Six spin-½ bosons on Haldane's sphere at 2l = 7 with gate-screened repulsion, total spin 2

N = 6 spin-½ bosons share the 8 orbitals of one Landau level on a sphere, a finite shell with l = 7/2. That is the value 2l = (3/2) N − 2 of Halperin's singlet ν = 2/3 state. With n_m the number of pairs of angular momentum 2l − m (spin triplets for even m, singlets otherwise), and Haldane's pseudopotentials V_m as coefficients,
H = 0.6014 n₀ + 0.1758 n₁ + 0.0966 n₂ + 0.0664 n₃ + 0.0517 n₄ + 0.0438 n₅ + 0.0396 n₆ + 0.0377 n₇.
These are the rounded values for 1/r − 1/√(r² + 4) (in units of e²/εℓ) in the n = 0 Landau level, with r the chord in magnetic lengths ℓ and radius √(7/2). There is no neutralizing background. Bound the lowest energy E with total spin S = 2.

Bounds are rounded outwards (lower ones down, upper ones up), and the certificate's constant down. Gaps come from the printed numbers.

The 8 numbers n_m ≥ 0 sum to 15, of which S(S + 1)/2 + 3N(N − 2)/8 = 12 are triplets. Spread evenly over the pair states they give 3.858, the mean energy of all 4,620 states with S = S_z = 2. The best S = 2 vector in 372 occupation states (30 ms) gives E ≤ 1.924. Gaps to the upper bound are given as shares of the 1.934 gained below that mean.

Minimizing ⟨H⟩ over mean n_m, under conditions that every state obeys, bounds E from below. The rank-k density multipole has the square G_k = 6 + 2 Σ R_k(m) n_m ≥ 0, where the 6j symbol in R_k(m) = 8(−1)^m{7/2 7/2 7−m; 7/2 7/2 k} makes it a polynomial in x = (7 − m)(8 − m)/31.5 − 1: R₁ = x, R₂ = (63 x² + 2 x − 21)/40. The spin density gives G′_k = 18 + 2 (Σ_triplet − 3 Σ_singlet) R_k n_m ≥ 0.
With G₁ alone, the minimum 1.253 has n₂ = 29/3, n₃ = 3 and n₄ = 7/3, where R₁ ≈ −0.048, −0.365, −0.619 and G₁ = 0.
With G₁ and G₂ alone, the minimum 1.399 has n₁ = 12/7, n₂ = 141/14, n₆ = 27/14 and n₇ = 9/7, where R₂ ≈ −0.333, −0.524, 0.810, 1.000 and G₁ = G₂ = 0.
With G₁, …, G₃ alone, the minimum 1.409 has n₁ ≈ 1.99, n₂ ≈ 9.50, n₅ ≈ 0.742, n₆ ≈ 2.50 and n₇ = 15/56, where R₃ ≈ −0.515, −0.013, −0.048, −0.619, −1.000 and G₁ = G₂ = G₃ = 0.
Each row gives the bound, and the multipole that its minimum violates most (relative to its constant term), both from unrounded n_m.
conditions | E ≥ | gap | worst multipole | time
G_k, k ≤ 1 | 1.253 | 35% | G₂ = −5.9 | <1 ms
G_k, k ≤ 2 | 1.399 | 27% | G₃ = −0.99 | <1 ms
G_k, k ≤ 3 | 1.409 | 27% | all ≥ 0 | <1 ms
all G_k, G′_k | 1.409 | 27% | all ≥ 0 | 2 ms
Onsager's choice, subtracting the potential's own multipole expansion, gives 1.069 (gap 44%).

A rounded certificate for the full linear program subtracts
0.094 G₁ + 0.046 G₂ + 0.01 G₃
from H, leaving the constant −0.90000 and pair energies ≥ 0.15356. So E ≥ 15·0.15356 − 0.90000 ≥ 1.403. The best trial state's excess of 0.521 over that sits, by unrounded values, in n₀ (61%), G₂ (20%), G₃ (10%) and G₁ (7%), with the other 2% in smaller terms. The unrounded certificate, which isn't printed, proves the stronger 1.409.

In all, 1.409 ≤ E ≤ 1.924, with the lower bound from the unrounded certificate.

The mean n_m at each optimum, and the structure factor from all the unrounded n_m (uncertified):
m | x | spread evenly | linear program | best trial
0 | 0.78 | 5.00 | 0 | 1.25
1 | 0.33 | 1.39 | 1.99 | 1.33
2 | −0.05 | 3.67 | 9.50 | 6.88
3 | −0.37 | 0.96 | 0 | 0.96
4 | −0.62 | 2.33 | 0 | 2.09
5 | −0.81 | 0.54 | 0.74 | 0.61
6 | −0.94 | 1.00 | 2.50 | 1.78
7 | −1.00 | 0.11 | 0.27 | 0.10
G_k/6 for k = 1, …, 7, linear program: 0, 0, 0, 2.50, 2.07, 1.10, 1.49.
Best trial: 0.06, 0.38, 0.84, 1.82, 1.68, 1.29, 1.50.

The same conditions, spin by spin:
S | E ≥ | E ≤
0 | 1.411 | 1.499
1 | 1.409 | 1.757
2 | 1.409 | 1.924
3 | 1.592 | 2.117
The ground state must have S = 0, 1 or 2. A Zeeman term −B S_z forces S = 3 when B > 0.708, and can't when 0 ≤ B < 0.031.